Bounds on ground-state correlations in the attractive Hubbard model on the dimerized chain at n = 1/2

Spin-½ electrons move on an infinite one-dimensional lattice with sites A and B in each cell. Each cell's bonds, with the far end's cell offset in brackets, are of two types:
  α (strong): A–B, with t = 1
  β (weak): B–A(1), with t = 0.8
Each site has two bonds.

  H = −Σ_bonds t T_ij + Σ_sites U d_i,

with T_ij = Σ_σ (c†_iσ c_jσ + h.c.), n_i = n_i↑ + n_i↓ and d_i = n_i↑ n_i↓. Here U = −8. There are n = 1/2 electrons per site, or 1 per cell, and e is the ground-state energy per site. What can be proved about ⟨d(A0)⟩ and ⟨T(A0,B0)⟩ and about other local means, in any ground state averaged over the translations and point symmetries of H? Sites are named by position, so B1 is site B of cell 1.

Bounds and proved ranges are rounded outwards (lower ends down, upper ends up), and a tiny safety margin can shift even round values. Percentages and ratios come from the printed numbers.

Averaging also over spin rotations changes none of the means bounded here. The state's expectation values (moments) have the given density, and obey four more kinds of constraint. Minimizing and maximizing a mean over all symmetric moments that do so is a semidefinite program, whose dual certifies the range.

Positivity: ⟨O†O⟩ ≥ 0 for every O on one bond, and for all linear combinations of the following. Operators are taken from windows: those of radius 0 to 5, counted in bonds, around the site A0 hold 1, 3, 5, 7, 9 and 11 sites. The largest supplies c_i; b_i. That of radius 3 supplies S_i; {n_i, n_i²}; c_i c_i; c†_i c_j; c_i c_j; ñ_i c_j; S_i c_j; c†_i c_j c_j; S_i S_j; S_i c_l. Here a pair i, j is a bond; l is two bonds from i; ñ_i = n_i − 1; b_iσ = (2n_i,−σ − 1)c_iσ; S is the spin. Adjoints and all spin components are included. These involve 755 moments and give e ≥ −2.1943.

Energy: a ground state lies below every trial state. Uncorrelated sites, filled at random so as to minimize just the on-site terms, have energy −2. A BCS state (on-site pair amplitudes up to 0.42) gives e ≤ −2.1503. Matrix-product states of bond dimension 16 and 40 give e ≤ −2.1831 and −2.1832. So the moments' energy is held below −2.1832.

Stationarity: ⟨[H, O]⟩ = 0 for every number-conserving O. A search among O of low degree gave 34 independent equations with no new moments. Examples follow. We write P_ij = c†_i↑ c†_i↓ c_j↓ c_j↑ + h.c., X_ij = Σ_σ (c†_iσ c_jσ + h.c.) n_i,−σ, Y_ij = Σ_σ (c†_iσ c_jσ + h.c.)(n_i,−σ − n_j,−σ)², S_ij = ½ c†_i σ c_j + h.c. (σ being the Pauli matrices) and R_kij = c†_k↑ c†_k↓ (c_i↓ c_j↑ + c_j↓ c_i↑) + h.c.
O = Σ_σ n_i,−σ c†_iσ c_jσ − h.c., with i = B0, j = A0, gives after merging equivalent terms
  4⟨d(A0)⟩ − ⟨n(A0) n(B0)⟩ + 4⟨S(A0)·S(B0)⟩ + 2⟨P(A0,B0)⟩ − 4⟨Y(A0,B0)⟩ + 0.8⟨X(A0,A1)⟩ − 0.4⟨n(B0) T(A0,A1)⟩ + 1.6⟨S(B0)·S(A0,A1)⟩ + 0.8⟨R(B0,A0,A1)⟩ = 0.
From the best trial state's unrounded means these terms are about 0.92, −0.04, −0.07, 0.85, −1.66, 0.02, −0.01, −0.04 and 0.03, which cancel to two decimals. Without stationarity, the moments found at the lowest and highest ⟨d(A0)⟩ make it −0.44 and 0.48.
O = Σ_σ n_i,−σ c†_iσ c_jσ − h.c., with i = A1, j = B0, gives after merging equivalent terms
  3.2⟨d(A0)⟩ + ⟨X(A1,A0)⟩ − 0.8⟨n(B0) n(A1)⟩ + 3.2⟨S(B0)·S(A1)⟩ + 1.6⟨P(B0,A1)⟩ − 4⟨Y(B0,A1)⟩ − 0.5⟨n(A1) T(B0,B1)⟩ + 2⟨S(A1)·S(B0,B1)⟩ + ⟨R(A1,B0,B1)⟩ = 0.
From the best trial state's unrounded means these terms are about 0.7334, 0.0288, −0.0394, −0.0368, 0.6141, −1.2735, −0.0129, −0.0552 and 0.0415, which cancel to four decimals. Without stationarity, the moments found at the lowest and highest ⟨d(A0)⟩ make it −0.36 and 0.39.

Stability: the state is a ground state of H − μN for some chemical potential μ, so ⟨O†[H − μN, O]⟩ ≥ 0. This is imposed for linear combinations of one-site operators from the window of radius 3. Since μ is unknown, they have to conserve N. For Hermitian O it is the sum rule ⟨[O, [H, O]]⟩ ≥ 0:
  O = d(A1) gives ⟨X(A1,B1)⟩ + 0.8⟨X(B0,A1)⟩ ≥ 0;
  O = n(A1) gives ⟨T(A1,B1)⟩ + 0.8⟨T(B0,A1)⟩ ≥ 0.

The table has the proved ranges as constraints are added, and then as some are weakened again.
constraints | ⟨d(A0)⟩ | ⟨T(A0,B0)⟩ | seconds
single bonds and energy | 0.1669 to 0.2466 | 0.212 to 0.943 | <0.1
positivity and energy | 0.2168 to 0.2372 | 0.314 to 0.566 | 3
+ stationarity | 0.2249 to 0.2301 | 0.398 to 0.463 | 3
+ stability | 0.2249 to 0.2301 | 0.398 to 0.463 | 3
all four, with the mean-field ceiling −2.1503 | 0.2178 to 0.2346 | 0.272 to 0.490 | 3
no energy ceiling | 0.0000 to 0.2501 | −0.001 to 0.955 | 3
no energy ceiling and no stability | 0.0000 to 0.2501 | −0.982 to 0.969 | 3
For ⟨d(A0)⟩, stationarity narrows the range by 75%. With no ceiling it is 48 times as wide. For ⟨T(A0,B0)⟩, stationarity narrows the range by 74%. With no ceiling it is 15 times as wide, and there stability cuts 51% of the range.

With all constraints, the proved ranges are these, beside uncertified values.
mean | bonds apart | proved range | best trial state | mean field
⟨d(A0)⟩ | 0 | 0.2249 to 0.2301 | 0.2292 | 0.2320
⟨T(A0,B0)⟩ | 1 | 0.398 to 0.463 | 0.430 | 0.358
⟨T(B0,A1)⟩ | 1 | 0.309 to 0.392 | 0.337 | 0.288
⟨T(A0,A1)⟩ | 2 | 0.066 to 0.165 | 0.097 | 0.054
⟨T(A0,B1)⟩ | 3 | −0.050 to 0.097 | 0.017 | 0.003
⟨S(A0)·S(B0)⟩ | 1 | −0.0213 to −0.0168 | −0.0184 | −0.0161
⟨S(B0)·S(A1)⟩ | 1 | −0.0153 to −0.0103 | −0.0115 | −0.0103
⟨S(A0)·S(A1)⟩ | 2 | −0.0037 to 0.0021 | −0.0006 | −0.0003
⟨S(A0)·S(B1)⟩ | 3 | −0.007 to 0.007 | −0.00004 | −0.00001
⟨n(A0) n(B0)⟩ | 1 | 0.022 to 0.133 | 0.036 | 0.239
⟨n(B0) n(A1)⟩ | 1 | 0.014 to 0.182 | 0.049 | 0.243
⟨n(A0) n(A1)⟩ | 2 | 0.000 to 0.387 | 0.134 | 0.250
⟨n(B0) n(A2)⟩ | 3 | 0.000 to 0.805 | 0.264 | 0.250
⟨P(B0,A1)⟩ | 1 | 0.295 to 0.460 | 0.384 | 0.349
⟨P(A0,B0)⟩ | 1 | 0.351 to 0.460 | 0.425 | 0.355
⟨P(A0,A1)⟩ | 2 | 0.184 to 0.460 | 0.293 | 0.339

The sign of the spin correlation is antiferromagnetic for ⟨S(A0)·S(B0)⟩ and ⟨S(B0)·S(A1)⟩, and left open for ⟨S(A0)·S(A1)⟩ and ⟨S(A0)·S(B1)⟩. The ranges prove, for instance, ⟨T(A0,B0)⟩ > ⟨T(B0,A1)⟩ and ⟨S(B0)·S(A1)⟩ > ⟨S(A0)·S(B0)⟩. They exclude the mean-field value of 7 of these means. The energy itself is known to 6.1% of the 0.1832 gained over the uncorrelated sites: −2.1943 ≤ e ≤ −2.1832.